Barta's bound for the XXZ model on a closed ladder of 4 rungs with crossed diagonals

For 8 spins 1/2, H = Σ (−SᵢˣSⱼˣ − SᵢʸSⱼʸ + SᵢᶻSⱼᶻ) over 20 bonds: the path 1–2–…–8, 1–4, 1–5, 1–6, 1–8, 2–5, 2–6, 2–7, 3–6, 3–7, 3–8, 4–7, 4–8, 5–8. Bound the lowest energy E with total Sᶻ = 0, and the step from E to the lowest energy with Sᶻ = 1.

Bounds are rounded outwards (lower ones down, upper ones up) unless marked “about”. Errors and the step's range come from the printed bounds.

Every exchange element is −1/2, though the graph has odd loops, so E ≥ min Hψ/ψ for any ψ > 0 on the 70 configurations with 4 spins down. If a counts antiparallel bonds, ψ = 1 has Hψ/ψ = 5 − a. As a is at most 16 and averages 20×2×4×4/(8×7) = 80/7, −11 ≤ E ≤ −6.428.

Take ψ = tᵃ with t = 1.19. Exchanging an antiparallel bond's spins adds −½t^(the change in a) to the diagonal energy. The worst configuration at each a:
a | configurations | down spins of the worst | Hψ/ψ
16 | 2 | {1,3,5,7} | −3 − ½(16t⁻⁴) ≥ −6.990
12 | 48 | {1,2,3,4} | −1 − ½(12) ≥ −7.000
10 | 16 | {1,2,4,5} | −½(8t² + 2) ≥ −6.665
8 | 4 | {1,2,5,6} | 1 − ½(8t⁴) ≥ −7.022
So E ≥ −7.022. Raising t worsens the row a = 8, and lowering it a = 16. Numerically, those values of a hold 1.6% and 13% of the true state's weight.

For comparison, H is half the sum of the stars of 5 bonds around every site, with the minima −(5 + 2)/4, so E ≥ ½(−8×1.75) = −7.

The eigenvector certifies −6.79697 ≤ E ≤ −6.79696. Barta's and Rayleigh's bounds, each optimized, with parameters counted after symmetry and errors relative to that upper end:
  tᵃ (1 parameter): −7.001 (3.0%) and −6.7937 (0.048%)
  a factor per bond (2 parameters): −7.001 (3.0%) and −6.7947 (0.033%)
  + pairs at distance 2 (2 parameters): −7.001 (3.0%) and −6.7947 (0.033%)
Rayleigh's best t is about 1.201, and at its unrounded value Barta's bound is about −7.3.

With 3 spins down, such functions give [−6.00001, −5.99999]. So by them alone the step lies between −6.00001 + 6.7947 = 0.79469 and −5.99999 + 7.001 = 1.00101. That sector's eigenvector certifies [−6.00001, −5.99999], and the two eigenvectors narrow the difference to [0.79695, 0.79698].